Charge transfer with four strictly correlated electrons on 8 sites of a face-centred cubic lattice

A finite lattice model has four electrons, at most one per site. With coordinates in units of 1/√2, the sites are A (1,0,0), B (2,0,1), C (1,1,1), D (0,2,1), E (0,1,2), F (2,1,2), G (1,2,2), H (1,1,3). The Coulomb pair energy 120/r is rounded to w = 120, 85, 69, 60, 54 at squared distances r² = 1, 2, 3, 4, 5. For 0 ≤ x ≤ 0.7 the mean occupations are ρ = A 0.4, B 0.2 + x, C 0.7 − x, D 1 − x, E 0.6, F 0.2 + x, G 0.6, H 0.3. A plan is a mixture of configurations (lists of occupied sites) with these means, and V(x) is the least mean repulsion of any plan.

The pair energies are
    B   C   D   E   F   G   H
A 120 120  69  69  69  60  54
B     120  60  69 120  69  69
C         120 120 120 120  85
D             120  69 120  69
E                  85 120 120
F                     120 120
G                         120

Lower bounds. For a potential u on the sites, let c be the least of repulsion minus summed u over the 70 configurations. Averaging over a plan gives V(x) ≥ c + Σ u_i ρ_i(x), a line of slope u_B + u_F − u_C − u_D. Each u below is optimal at the stated x, and a configuration that attains c is in brackets.
1. At x = 0, u = (0, 0, 162, 111, 111, 31, 117, 25) has c = 609 − 390 = 219 (ACDG) and Σuρ = 374.9 − 242x, so V ≥ 593.9 − 242x.
2. At x = 0.7, u = (9, 69, 101, 0, 34, 85, 60, 18) has c = 532 − 197 = 335 (ABEF) and Σuρ = 166.9 + 53x, so V ≥ 501.9 + 53x.
3. Lines 1 and 2 cross at x ≈ 0.31, where u = (0, 44, 155, 95, 111, 104, 139, 60) has c = 507 − 338 = 169 (ADFG) and Σuρ = 401.1 − 102x, so V ≥ 570.1 − 102x.
4. Lines 1 and 3 cross at x = 0.17, where u = (0, 9, 145, 85, 94, 52, 120, 34) has c = 609 − 359 = 250 (ACEG) and Σuρ = 337.3 − 169x, so V ≥ 587.3 − 169x.
5. Lines 2 and 3 cross at x = 0.44, where u = (0, 60, 111, 35, 60, 76, 95, 25) has c = 507 − 215 = 292 (ABEG) and Σuρ = 240.4 − 10x, so V ≥ 532.4 − 10x.
6. Lines 1 and 4 cross at x ≈ 0.09, where u = (0, 0, 153, 102, 102, 40, 117, 25) has c = 609 − 372 = 237 (ACDG) and Σuρ = 356 − 215x, so V ≥ 593 − 215x.
7. Lines 3 and 4 cross at x ≈ 0.26, where u = (0, 24, 153, 93, 109, 82, 135, 56) has c = 481 − 284 = 197 (ADEF) and Σuρ = 384.5 − 140x, so V ≥ 581.5 − 140x.
8. Lines 3 and 5 cross at x ≈ 0.41, where u = (0, 51, 111, 44, 60, 67, 95, 16) has c = 507 − 206 = 301 (ABEG) and Σuρ = 243.1 − 37x, so V ≥ 544.1 − 37x.
9. Lines 2 and 5 cross at x ≈ 0.48, where u = (0, 60, 92, 16, 41, 76, 76, 25) has c = 507 − 177 = 330 (ABEG) and Σuρ = 185.3 + 28x, so V ≥ 515.3 + 28x.
10. Lines 4 and 6 cross at x ≈ 0.12, where u = (0, 6, 153, 96, 102, 46, 117, 31) has c = 517 − 280 = 237 (ACDH) and Σuρ = 354.2 − 197x, so V ≥ 591.2 − 197x.
11. Lines 2 and 9 cross at x ≈ 0.54, where u = (0, 60, 92, 0, 25, 76, 60, 9) has c = 507 − 145 = 362 (ABEG) and Σuρ = 145.3 + 44x, so V ≥ 507.3 + 44x.
12. Lines 4 and 10 cross at x ≈ 0.14, where u = (0, 9, 153, 93, 102, 52, 120, 34) has c = 609 − 375 = 234 (ACEG) and Σuρ = 355.7 − 185x, so V ≥ 589.7 − 185x.

Upper bounds. At both ends, and wherever the highest line changes, a plan attains it:
x = 0: 0.2 ACDH + 0.2 ADEG + 0.2 CDEF + 0.1 BCDG + 0.1 BDEG + 0.1 CDEG + 0.1 CDGH costs 0.2·517 + 0.2·558 + 0.2·634 + 0.1·609 + 0.1·558 + 0.1·720 + 0.1·634 = 593.9.
Lines 1 and 6, x = 0.9/27 = 1/30: 7/30 CDEF + 0.2 ADEG + 1/6 ACDH + 2/15 BDEG + 2/15 CDGH + 0.1 BCDG + 1/30 ACEG costs (7/30)·634 + 0.2·558 + (1/6)·517 + (2/15)·558 + (2/15)·634 + 0.1·609 + (1/30)·609 = 3515/6.
Lines 6 and 10, x = 1.8/18 = 0.1: 0.2 ADEF + 0.2 BDEG + 0.2 CDGH + 0.1 ACDH + 0.1 ACEG + 0.1 BCDG + 0.1 CDEF costs 0.2·481 + 0.2·558 + 0.2·634 + 0.1·517 + 0.1·609 + 0.1·609 + 0.1·634 = 571.5.
Lines 10 and 12, x = 1.5/12 = 0.125: 0.275 ADEF + 0.225 CDGH + 0.15 BDEG + 0.125 ACEG + 0.1 BCDG + 0.075 BCDH + 0.05 CDEF costs 0.275·481 + 0.225·634 + 0.15·558 + 0.125·609 + 0.1·609 + 0.075·523 + 0.05·634 = 566.575.
Lines 12 and 4, x = 2.4/16 = 0.15: 0.35 ADEF + 0.25 CDGH + 0.1 BCDG + 0.1 BCEG + 0.1 BDEG + 0.05 ACEG + 0.05 BCDH costs 0.35·481 + 0.25·634 + 0.1·609 + 0.1·618 + 0.1·558 + 0.05·609 + 0.05·523 = 561.95.
Lines 4 and 7, x = 5.8/29 = 0.2: 0.3 ADEF + 0.2 BCEG + 0.2 CDGH + 0.1 ADFG + 0.1 BCDH + 0.1 BDEG costs 0.3·481 + 0.2·618 + 0.2·634 + 0.1·507 + 0.1·523 + 0.1·558 = 553.5.
Lines 7 and 3, x = 11.4/38 = 0.3: 0.3 AEFG + 0.3 BCDH + 0.2 BDEG + 0.1 ADFG + 0.1 CDEF costs 0.3·523 + 0.3·523 + 0.2·558 + 0.1·507 + 0.1·634 = 539.5.
Lines 3 and 8, x = 26/65 = 0.4: 0.3 AEFG + 0.2 BCDH + 0.2 BDEF + 0.1 ADFG + 0.1 BCEG + 0.1 BDGH costs 0.3·523 + 0.2·523 + 0.2·523 + 0.1·507 + 0.1·618 + 0.1·507 = 529.3.
Lines 8 and 5, x = 11.7/27 = 13/30: 11/30 AEFG + 7/30 BCDH + 1/6 BDEF + 0.1 BDFG + 1/15 BDGH + 1/30 ABEG + 1/30 BCEG costs (11/30)·523 + (7/30)·523 + (1/6)·523 + 0.1·558 + (1/15)·507 + (1/30)·507 + (1/30)·618 = 7921/15.
Lines 5 and 9, x = 17.1/38 = 0.45: 0.35 AEFG + 0.2 BCDH + 0.2 BDEF + 0.1 BDFG + 0.05 ABEG + 0.05 BCGH + 0.05 BDGH costs 0.35·523 + 0.2·523 + 0.2·523 + 0.1·558 + 0.05·507 + 0.05·583 + 0.05·507 = 527.9.
Lines 9 and 11, x = 8/16 = 0.5: 0.3 AEFG + 0.2 BDEF + 0.1 ABEG + 0.1 BCDH + 0.1 BCGH + 0.1 BDFG + 0.1 BDFH costs 0.3·523 + 0.2·523 + 0.1·507 + 0.1·523 + 0.1·583 + 0.1·558 + 0.1·507 = 529.3.
Lines 11 and 2, x = 5.4/9 = 0.6: 0.2 AEFG + 0.2 BDEF + 0.2 BDFH + 0.1 ABEG + 0.1 ABFG + 0.1 BCGH + 0.1 BEFG costs 0.2·523 + 0.2·523 + 0.2·507 + 0.1·507 + 0.1·558 + 0.1·583 + 0.1·583 = 533.7.
x = 0.7: 0.3 BDFH + 0.3 BEFG + 0.1 ABEF + 0.1 ABEG + 0.1 ABFG + 0.1 AEFG costs 0.3·507 + 0.3·583 + 0.1·532 + 0.1·507 + 0.1·558 + 0.1·523 = 539.
Mixing neighbouring plans attains it in between, so V is exact throughout. Its greatest sag below its end-to-end chord is 33.23, and relative to that the largest gap was 60% with 2 lines, 17% with 3, 8.4% with 4, 4.9% with 5 or 6, 3.9% with 7 or 8, 1.7% with 9 or 10 and 0.52% with 11.

At a kink two potentials are optimal, so their difference stops a combination of counts n from fluctuating:
x | slope | in every optimal plan
1/30 | −242 → −215 | n(F) − n(CDE) = −2
0.1 | −215 → −197 | n(BFH) − n(D) = 0
0.125 | −197 → −185 | 2n(F) + n(BGH) − n(D) = 1
0.15 | −185 → −169 | n(CDE) = 2
0.2 | −169 → −140 | 15n(F) + 7n(H) − 7n(CD) − 15n(A) = −7
0.3 | −140 → −102 | 10n(F) + 9n(B) + n(GH) − n(A) = 10, and also n(BF) = 1
0.4 | −102 → −37 | 51n(B) + 44n(A) + 7n(F) − 7n(DE) = 44, and also n(AB) = 1
13/30 | −37 → −10 | n(BFH) − n(D) = 1
0.45 | −10 → 28 | n(ABFH) = 2
0.5 | 28 → 44 | n(ABCF) = 2
0.6 | 44 → 53 | n(DG) = 1
For any bias b between −102 and −37, V(x) − bx is least at x = 0.4.